Intermediate Hamiltonians for the arctan-regularized Coulomb potential

In the continuum in three dimensions, H = −½∇² + V(r) in atomic units, with V(r) = −arctan(4r)/r. Bound the lowest level E with ℓ = 0 and with ℓ = 1, by splitting off a solvable Coulomb Hamiltonian H₀ and projecting the rest on N functions. Errors, in brackets, are relative to the binding energy.

Bounds are rounded outwards (lower ones down, upper ones up), and the Sturmians' κ and Z in the safe direction. Errors come from the printed numbers.

Write H = H₀ + W with W > 0. By Cauchy–Schwarz, W ≥ Σ|i⟩(B⁻¹)ᵢⱼ⟨j| for any N functions, where Bᵢⱼ = ⟨i|1/W|j⟩. Bazley takes H₀'s lowest eigenstates, so the levels are bounded below by those of an N×N matrix, but capped at the first level of H₀ that is left out. Ritz's upper bound uses ⟨i|W|j⟩ in place of B⁻¹. Integrals and eigenvalues are enclosed in interval arithmetic, and errors are measured from the middle of a validated node count's interval. The tables give that matrix's lowest eigenvalue, the cap, and the resulting bounds.

For ℓ = 0, −0.70971250 < E < −0.70971249, and the next level is between −0.2297 and −0.2296. The base potential −1.6/r leaves W = 1.6/r − arctan(4r)/r. H₀'s levels begin −1.28, −0.32 and −32/225, and its first two reduced radial functions are r e^(−8r/5) and (1 − 4r/5)r e^(−4r/5). In the first, ⟨1/W⟩ ≈ 4.04659, whose inverse 0.247122 replaces ⟨W⟩ ≈ 0.885528. For N = 2, with normalized functions, B ≈ [[4.04659, −3.42116], [−3.42116, 42.3295]] and B⁻¹ ≈ [[0.265246, 0.0214377], [0.0214377, 0.0253568]].
N | matrix's lowest | cap | lower | Ritz | lower, next level
1 | −1.0329 | −0.32 | −1.033 (46%) | −0.394 (44%) | −0.320 (39%)
2 | −1.0154 | −32/225 | −1.016 (43%) | −0.573 (19%) | −0.295 (28%)
3 | −1.0103 | −0.08 | −1.011 (42%) | −0.588 (17%) | −0.292 (27%)
4 | −1.0082 | −0.0512 | −1.009 (42%) | −0.593 (16%) | −0.291 (27%)
6 | −1.0064 | −32/1225 | −1.007 (42%) | −0.596 (16%) | −0.290 (26%)

The deeper base −8.3/r, tuned for N = 6, has the levels −34.445, −8.61125 and −6889/1800. In its lowest state, ⟨1/W⟩ ≈ 0.02384776, whose inverse 41.9327 replaces ⟨W⟩ ≈ 65.4392. For N = 2, with normalized functions, B ≈ [[0.02384776, −0.009573603], [−0.009573603, 0.1025608]] and B⁻¹ ≈ [[43.5652, 4.06662], [4.06662, 10.1299]].
N | matrix's lowest | cap | lower | Ritz | lower, next level
1 | 7.488 | −8.61125 | −8.62 (1110%) | 31.0 (4470%) | −8.62 (3650%)
2 | −0.2468 | −6889/1800 | −3.83 (440%) | 0.221 (131%) | −3.83 (1570%)
3 | −0.71647 | −2.1528125 | −2.16 (204%) | −0.653 (8.0%) | −2.16 (841%)
4 | −0.7345 | −1.3778 | −1.378 (94%) | −0.694 (2.2%) | −1.38 (501%)
6 | −0.7346 | −6889/9800 | −0.735 (3.6%) | −0.695 (2.1%) | −0.703 (206%)
The cap sets the lower bound on E at N = 1, 2, 3 and 4.

Bound Coulomb states are not complete, but the Sturmians Sₙ, which are r e^(−κr) times Laguerre polynomials orthonormal in the weight 1/r, are. With a base −Z/r, they make H₀ + ½κ² diagonal, with entries κ(n + 1) − Z for n = 0, 1, …. Projecting W on Sₙ/r then proves E ≥ −½κ² if that diagonal plus B⁻¹ is positive, and no omitted entry is negative. Any Z ≥ 1.6 keeps W positive, and Z is taken about as large as the omitted entries allow. The Ritz column uses its own κ, at which −½κ² is its result. For N = 1, κ = 1.1957 and Z = 2.39 give the entries −1.1943 and 0.0014, and B⁻¹ ≈ 1.194342 lifts the first to 0.000042. For N = 2, κ = 1.19207 and Z = 3.5 give the entries −2.30793, −1.11586 and 0.07621. Then B ≈ [[0.429966818, −0.0385183397], [−0.0385183397, 0.449443106]], and the sum [[0.03582528, 0.2008654], [0.2008654, 1.126330]] has determinant 4.2×10⁻⁶.
N | κ | Z | lower | Sturmian Ritz | time
1 | 1.1957 | 2.39 | −0.7149 (0.73%) | −0.665 (6.3%) | 60 ms
2 | 1.19207 | 3.5 | −0.71052 (0.11%) | −0.7053 (0.62%) | 0.2 s
3 | 1.19153 | 4.7 | −0.70988 (0.024%) | −0.70872 (0.14%) | 0.3 s
4 | 1.191427 | 5.9 | −0.709750 (0.0053%) | −0.70943 (0.040%) | 0.4 s
6 | 1.1913986 | 8.3 | −0.7097154 (0.00041%) | −0.709682 (0.0043%) | 0.8 s
From below, one Sturmian beats the best result with six bound states.

For ℓ = 1, −0.26528199 < E < −0.26528198, and the next level is between −0.12384 and −0.12383. With the base −1.6/r, H₀'s levels begin −0.32, −32/225 and −0.08, and its first two reduced radial functions are r²e^(−4r/5) and (1 − 4r/15)r²e^(−8r/15). In the first, ⟨1/W⟩ ≈ 31.5514, whose inverse 0.0316943 replaces ⟨W⟩ ≈ 0.0640232. For N = 2, with normalized functions, B ≈ [[31.55137, −20.67840], [−20.67840, 133.7732]] and B⁻¹ ≈ [[0.0352672, 0.00545154], [0.00545154, 0.00831803]].
N | matrix's lowest | cap | lower | Ritz | lower, next level
1 | −0.2883 | −32/225 | −0.289 (8.9%) | −0.2559 (3.5%) | −0.143 (15%)
2 | −0.2849 | −0.08 | −0.285 (7.4%) | −0.2601 (2.0%) | −0.1338 (8.0%)
3 | −0.2838 | −0.0512 | −0.284 (7.1%) | −0.2610 (1.6%) | −0.1327 (7.2%)
4 | −0.2832 | −8/225 | −0.284 (7.1%) | −0.2613 (1.5%) | −0.1323 (6.8%)
6 | −0.2827 | −0.02 | −0.283 (6.7%) | −0.2616 (1.4%) | −0.1319 (6.5%)

The deeper base −5.8/r, tuned for N = 6, has the levels −4.205, −841/450 and −1.05125. In its lowest state, ⟨1/W⟩ ≈ 0.1914528, whose inverse 5.22322 replaces ⟨W⟩ ≈ 6.74275. For N = 2, with normalized functions, B ≈ [[0.191453, −0.0717074], [−0.0717074, 0.496267]] and B⁻¹ ≈ [[5.52206, 0.797903], [0.797903, 2.13034]].
N | matrix's lowest | cap | lower | Ritz | lower, next level
1 | 1.018 | −841/450 | −1.87 (605%) | 2.54 (1060%) | −1.87 (1410%)
2 | −0.1674 | −1.05125 | −1.052 (297%) | −0.112 (58%) | −1.052 (750%)
3 | −0.26118 | −0.6728 | −0.673 (154%) | −0.2571 (3.1%) | −0.673 (443%)
4 | −0.265508 | −841/1800 | −0.468 (76%) | −0.26494 (0.13%) | −0.468 (278%)
6 | −0.265535 | −841/3200 | −0.26554 (0.097%) | −0.26500 (0.11%) | −0.263 (112%)
The cap sets the lower bound on E at N = 1, 2, 3 and 4.

With Sturmians, the entries are κ(n + 2) − Z. For N = 1, κ = 0.7289 and Z = 2.18 give the entries −0.7222 and 0.0067, and B⁻¹ ≈ 0.722211 lifts the first to 0.000011. For N = 2, κ = 0.728491 and Z = 2.9 give the entries −1.443018, −0.714527 and 0.013964. Then B ≈ [[0.6919984, −0.02644086], [−0.02644086, 0.6953006]], and the sum [[0.00417486, 0.0550338], [0.0550338, 0.725793]] has determinant 1.4×10⁻⁶.
N | κ | Z | lower | Sturmian Ritz | time
1 | 0.7289 | 2.18 | −0.26565 (0.14%) | −0.2633 (0.75%) | 0.1 s
2 | 0.728491 | 2.9 | −0.265350 (0.026%) | −0.26498 (0.11%) | 0.3 s
3 | 0.728427 | 3.6 | −0.265303 (0.0079%) | −0.265188 (0.035%) | 0.7 s
4 | 0.72841 | 4.3 | −0.2652906 (0.0032%) | −0.265248 (0.013%) | 0.7 s
6 | 0.7284003 | 5.8 | −0.2652835 (0.00057%) | −0.2652738 (0.0031%) | 1.2 s
From below, two Sturmians beat the best result with six bound states.